Order of two Bloch levels at Γ in a hexagonal lattice with plane group p3m1

A particle in the infinite continuum has H = −∇² + V, with

V = 0.5 C₁ − 0.2 C₂
C₁ = cos x + cos y + cos(x − y)
C₂ = sin 2x − sin 2y − sin(2x − 2y)

The coordinates are the phases bᵢ·r of the cell's reciprocal basis, so ∇² = ∂x² + ∂x∂y + ∂y², with energies in units of ħ²b₁²/2m. Reciprocal vectors G = (h, j) have integer entries, and |G|² = h² + hj + j².

At Bloch vector k = (0, 0), sector A is even under (x, y) → (−y, x − y), and odd under (−x + y, y). Sector B is even under (−x + y, y) and (−y, −x). Bound their lowest levels, E_A and E_B, and Δ = E_B − E_A.

Bounds are rounded outwards (lower ones down, upper ones up). Percentages, and bounds on Δ for this V, come from the printed numbers.

Term by term V ≥ −(0.5×3 + 0.2×3) = −2.1, and subdividing the cell proves V ≥ v = −1.27.

Sector A has symmetrized waves of kinetic energy 3, 7, 7, …, of which eight are needed.

function | kinetic energy t | mean square
f₁ = sin(2x − y) − sin(x − 2y) − sin(x + y) | 3 | 3/2
f₂ = cos(3x − 2y) − cos(3x − y) − cos(2x − 3y) + cos(2x + y) + cos(x − 3y) − cos(x + 2y) | 7 | 3
f₃ = sin(3x − 2y) + sin(3x − y) − sin(2x − 3y) − sin(2x + y) − sin(x − 3y) − sin(x + 2y) | 7 | 3
f₄ = sin(4x − 2y) − sin(2x − 4y) − sin(2x + 2y) | 12 | 3/2
f₅ = cos(4x − 3y) − cos(4x − y) − cos(3x − 4y) + cos(3x + y) + cos(x − 4y) − cos(x + 3y) | 13 | 3
f₆ = sin(4x − 3y) + sin(4x − y) − sin(3x − 4y) − sin(3x + y) − sin(x − 4y) − sin(x + 3y) | 13 | 3
f₇ = cos(5x − 3y) − cos(5x − 2y) − cos(3x − 5y) + cos(3x + 2y) + cos(2x − 5y) − cos(2x + 3y) | 19 | 3
f₈ = cos(5x − 4y) − cos(5x − y) − cos(4x − 5y) + cos(4x + y) + cos(x − 5y) − cos(x + 4y) | 21 | 3

C₁f₁ = (1/2) f₃
C₂f₁ = (1/2) f₂ + (1/2) f₅
Vf₁ = −0.1 f₂ + 0.25 f₃ − 0.1 f₅
C₁f₃ = f₁ + (1/2) f₃ + f₄ + (1/2) f₆
C₂f₃ = (1/2) f₅ + (1/2) f₇ + (1/2) f₈
Vf₃ = 0.5 f₁ + 0.25 f₃ + 0.5 f₄ − 0.1 f₅ + 0.25 f₆ − 0.1 f₇ − 0.1 f₈

So f₁ has energy θ = 3, and squared couplings (after normalization) w₂ = 0.1²×2 = 0.02, w₃ = 0.25²×2 = 0.125 and w₅ = 0.1²×2 = 0.02. Orthogonal to f₁ and f₃, H ≥ t + v ≥ 7 − 1.27 = 5.73. So E = 2.9614 is a lower bound if the Schur complement of H − E on f₁ and f₃ is nonnegative. Each other function lowers that by at most the product of its couplings over t + v − E, which leaves 3/2 × [[a, b], [b, c]], with
a = 0.0386 − 0.02/2.7686 − 0.02/8.7686 ≥ 0.02909
c = 8.5772 − 0.25/7.7686 − 0.145/8.7686 − 0.02/14.7686 − 0.02/16.7686 ≥ 8.52593
|b| = |0.5 − 0.02/8.7686| ≤ 0.49772
As a > 0 and ac ≥ b², E_A ≥ 2.9614. From above, f₁ + u f₃ has energy (3 + u + 14.5 u²)/(1 + 2 u²), and u = −0.058 gives E_A ≤ 2.9708.

Sector B starts at t = 0, 1, 1, …, of which eight are needed.

function | t | mean square
g₁ = 1 | 0 | 1
g₂ = cos x + cos y + cos(x − y) | 1 | 3/2
g₃ = sin x − sin y − sin(x − y) | 1 | 3/2
g₄ = cos(2x − y) + cos(x − 2y) + cos(x + y) | 3 | 3/2
g₅ = cos 2x + cos 2y + cos(2x − 2y) | 4 | 3/2
g₆ = sin 2x − sin 2y − sin(2x − 2y) | 4 | 3/2
g₇ = sin(3x − 2y) − sin(3x − y) + sin(2x − 3y) − sin(2x + y) − sin(x − 3y) + sin(x + 2y) | 7 | 3
g₈ = sin 3x − sin 3y − sin(3x − 3y) | 9 | 3/2

C₁g₁ = g₂
C₂g₁ = g₆
Vg₁ = 0.5 g₂ − 0.2 g₆
C₁g₂ = (3/2) g₁ + g₂ + g₄ + (1/2) g₅
C₂g₂ = (1/2) g₃ − (1/2) g₇ + (1/2) g₈
Vg₂ = 0.75 g₁ + 0.5 g₂ − 0.1 g₃ + 0.5 g₄ + 0.25 g₅ + 0.1 g₇ − 0.1 g₈

Here θ = 0, and w₂ = 0.5²×(3/2) = 0.375 and w₆ = 0.2²×(3/2) = 0.06. Keeping g₁ and g₂, with E = −0.302 below 1 − 1.27:
a = 0.302 − 0.06/3.032 ≥ 0.2822
c = 2.703 − 0.015/0.032 − 0.375/2.032 − 0.09375/3.032 − 0.03/6.032 − 0.015/8.032 ≥ 2.0119
b = 0.75
As a > 0 and ac ≥ b², E_B ≥ −0.302. From above, g₁ + u g₂ has energy (1.5 u + 2.25 u²)/(1 + 1.5 u²), and u = −0.29 gives E_B ≤ −0.218.

So far −3.2728 ≤ Δ ≤ −3.1794, which already puts B lower. Now let P project on a sector's n functions of least kinetic energy, listed above or not. Ritz's upper bound ignores the rest. Schur's lower bound keeps the couplings to them, but lowers V to −1.27 among them. Aronszajn's lowers W = V + 1.27 ≥ 0 to WP(PWP)⁻¹PW, and also bounds the second level, which Temple's inequality needs.

sector | n | Ritz (upper) | Schur | Aronszajn | Temple | (upper − best lower)/splitting | time
A | 1 | 3.000 | 2.945 | 2.947 | 2.939 | 1.7% | 4 ms
A | 3 | 2.9656 | 2.9636 | 2.9636 | 2.9611 | 0.062% | 3 ms
A | 8 | 2.9638992 | 2.9638901 | 2.9638902 | 2.9638587 | 0.00028% | 4 ms
B | 1 | 0.00 | −0.77 | −0.61 | no bound | 19% | 4 ms
B | 3 | −0.219 | −0.262 | −0.257 | −0.374 | 1.2% | 4 ms
B | 8 | −0.24610 | −0.24640 | −0.24640 | −0.24963 | 0.0093% | 4 ms
B | 19 | −0.24636057 | −0.24636060 | −0.24636060 | −0.24636119 | 9.3×10⁻⁷% | 5 ms

Hence −3.21025980 ≤ Δ ≤ −3.21025077, and B is lower. Among all the levels at this k (uncertified), E_A is band 11 and E_B is band 1.

First-order perturbation theory gives Δ = −3. Second order gives 3 − 0.145/4 − 0.02/10 ≈ 2.96175 for A, which is provably too low, by about 0.067% of |Δ|. For B it gives 0 − 0.375/1 − 0.06/4 ≈ −0.39000, which is provably too low, by about 4.5% of |Δ|.

By Hellmann–Feynman, ⟨C⟩ is a level's slope in that term's amplitude. Every term has mean 0 in f₁ and g₁. The means in the converged states are uncertified, and the last column is proved.

term | mean in state A | in state B | Δ without the term
C₁ | −0.11 | −0.73 | [−3.01, −3.00]
C₂ | 0.07 | 0.18 | [−3.20, −3.19]